Building the Kantorovich potential of six electrons on 12 sites of a square lattice

A finite lattice model has six electrons, at most one per site. The sites are A (0,0), B (1,0), C (2,0), D (0,1), E (1,1), F (2,1), G (3,1), H (0,2), J (1,2), K (2,2), L (3,2), M (1,3):

  A B C
  D E F G
  H J K L
    M

The Coulomb pair energy 60/r is rounded to w = 60, 42, 30, 27, 21, 20, 19, 17 at squared distances r² = 1, 2, 4, 5, 8, 9, 10, 13. The mean occupations are ρ = A 0.3, B 0.3, C 0.2, D 0.5, E 0.5, F 0.5, G 0.3, H 0.9, J 0.7, K 0.9, L 0.4, M 0.5. A plan is a mixture of configurations (lists of occupied sites) with these means, and V is the least mean repulsion of any plan. No quantum state with these occupations has less.

The pair energies are
   B  C  D  E  F  G  H  J  K  L  M
A 60 30 60 42 27 19 30 27 21 17 19
B    60 42 60 42 27 27 30 27 21 20
C       27 42 60 42 21 27 30 27 19
D          60 30 20 60 42 27 19 27
E             60 30 42 60 42 27 30
F                60 27 42 60 42 27
G                   19 27 42 60 21
H                      60 30 20 42
J                         60 30 60
K                            60 42
L                               27

Given any potential u on the sites, call a configuration's repulsion minus its sum of u its net energy. If c is the lowest of the 924 net energies, averaging gives V ≥ c + Σ u_i ρ_i. Start from the Fermi–Amaldi potential, 5/6 of Σ_{j≠i} w_ij ρ_j, rounded: u = A 146, B 165, C 158, D 180, E 210, F 195, G 155, H 158, J 211, K 176, L 154, M 160. The lowest is BDFJLM, with c = 501 − 165 − 180 − 195 − 211 − 154 − 160 = −564, so V ≥ −564 + 1053.8 = 489.8.

If every lowest configuration has at most k electrons in a set S, but ρ(S) > k, raising u on S by δ gains δ(ρ(S) − k), until a fuller configuration ties. Each step scans many sets for an S with a large gain. It lists the configurations that are lowest, then one that ties with them soonest and its present net energy.
1. S = DEFHJK has ρ = 4 but gets 3 from BDFJLM. BDFHJL has 4 there, at 534 − 165 − 180 − 195 − 158 − 211 − 154 = −529, so δ = 35. Now u = (146, 165, 158, 215, 245, 230, 155, 193, 246, 211, 154, 160), c = −669, V ≥ 524.8.
2. S = GHJKLM has ρ = 3.7 but gets 3 from BDFHJL, BDFJLM. AEGHJK has 4 there, at 551 − 146 − 245 − 155 − 193 − 246 − 211 = −645, so δ = 24. Now u = (146, 165, 158, 215, 245, 230, 179, 217, 270, 235, 178, 184), c = −741, V ≥ 541.6.
3. S = BCEFHJKM has ρ = 4.5 but gets 4 from AEGHJK, BDFHJL, BDFJLM, BDGHJK, DEGHKM. CEGHJK has 5 there, at 574 − 158 − 245 − 179 − 217 − 270 − 235 = −730, so δ = 11. Now u = (146, 176, 169, 215, 256, 241, 179, 228, 281, 246, 178, 195), c = −785, V ≥ 547.1.
4. S = ACFKM has ρ = 2.4 but gets at most 2 from AEGHJK, BDFHJL, BDFJLM, BDGHJK, CEGHJK, DEGHKM. AEGHKM has 3 there, at 471 − 146 − 256 − 179 − 228 − 246 − 195 = −779, so δ = 6. Now u = (152, 176, 175, 215, 256, 247, 179, 228, 281, 252, 178, 201), c = −797, V ≥ 549.5.
5. S = KL has ρ = 1.3 but gets 1 from AEGHJK, AEGHKM, BDFJLM, CEGHJK, CEGHKM, DEGHKM. CEHJKL has 2 there, at 578 − 175 − 256 − 228 − 281 − 252 − 178 = −792, so δ = 5. Now u = (152, 176, 175, 215, 256, 247, 179, 228, 281, 257, 183, 201), c = −802, V ≥ 551.
6. S = BHJKM has ρ = 3.3 but gets 3 from AEGHJK, AEGHKM, BDFJLM, CEGHJK, CEGHKM, CEHJKL, DEGHKM, DFHJKL. BDFJKM has 4 there, at 578 − 176 − 215 − 247 − 281 − 257 − 201 = −799, so δ = 3. Now u = (152, 179, 175, 215, 256, 247, 179, 231, 284, 260, 183, 204), c = −811, V ≥ 551.9.
7. S = ABCDH has ρ = 2.2 but gets 2 from AEGHJK, AEGHKM, BDFJKM, BDFJLM, BFHJLM, CEGHJK, CEGHKM, CEHJKL, DEGHKM, DFHJKL. BDFHJK has 3 there, at 606 − 179 − 215 − 247 − 231 − 284 − 260 = −810, so δ = 1. Now u = (153, 180, 176, 216, 256, 247, 179, 232, 284, 260, 183, 204), c = −813, V ≥ 552.1.
8. S = ACDEFHJM has ρ = 4.1 but gets 4 from AEGHJK, AEGHKM, BDFHJK, BDFJKM, BDFJLM, BFHJLM, CDGHJK, CEGHJK, CEGHKM, CEHJKL, DEGHKM, DFHJKL. CDFHJK has 5 there, at 603 − 176 − 216 − 247 − 232 − 284 − 260 = −812, so δ = 1. Now u = (154, 180, 177, 217, 257, 248, 179, 233, 285, 260, 183, 205), c = −817, V ≥ 552.2.

No set is short now, yet the lowest configurations still can't be mixed into ρ. Maximizing over all potentials at once, a linear program, gives u = (157, 180, 177, 218, 256, 246, 176, 234, 286, 260, 183, 206), c = −818 and V ≥ 552.3. Its lowest configurations do yield a plan, which attains that bound:
probability | configuration | repulsion | sum of u
0.3 | AEGHKM | 471 | 1289
0.2 | BDFHJK | 606 | 1424
0.2 | CEHJKL | 578 | 1396
0.1 | BDFJKM | 578 | 1396
0.1 | DFHJKL | 609 | 1427
0.1 | DFHJLM | 555 | 1373
Hence V = 0.3·471 + 0.2·606 + 0.2·578 + 0.1·578 + 0.1·609 + 0.1·555 = 552.3, which is 79.65 below the mean field, Σ_{i<j} w_ij ρ_i ρ_j = 631.95. Relative to that 79.65, the gap was 78% initially, 13% after step 2, 3.5% after step 4, 0.50% after step 6 and 0.13% after step 8.

Other starting points would have given:
trial potential | u, rounded | lowest | V ≥ | gap
zero | 0, 0, 0, 0, 0, 0, 0, 0, 0, 0, 0, 0 | ACGHLM | 413 | 175%
the Hartree potential Σ_{j≠i} w_ij ρ_j | 175, 198, 189, 216, 251, 234, 186, 190, 253, 212, 185, 192 | BDFJLM | 487.9 | 81%
the potential of ρ less the one unit of charge nearest the site (its own first) | 133, 156, 141, 186, 221, 204, 144, 184, 235, 206, 149, 162 | BDFJLM | 528.7 | 30%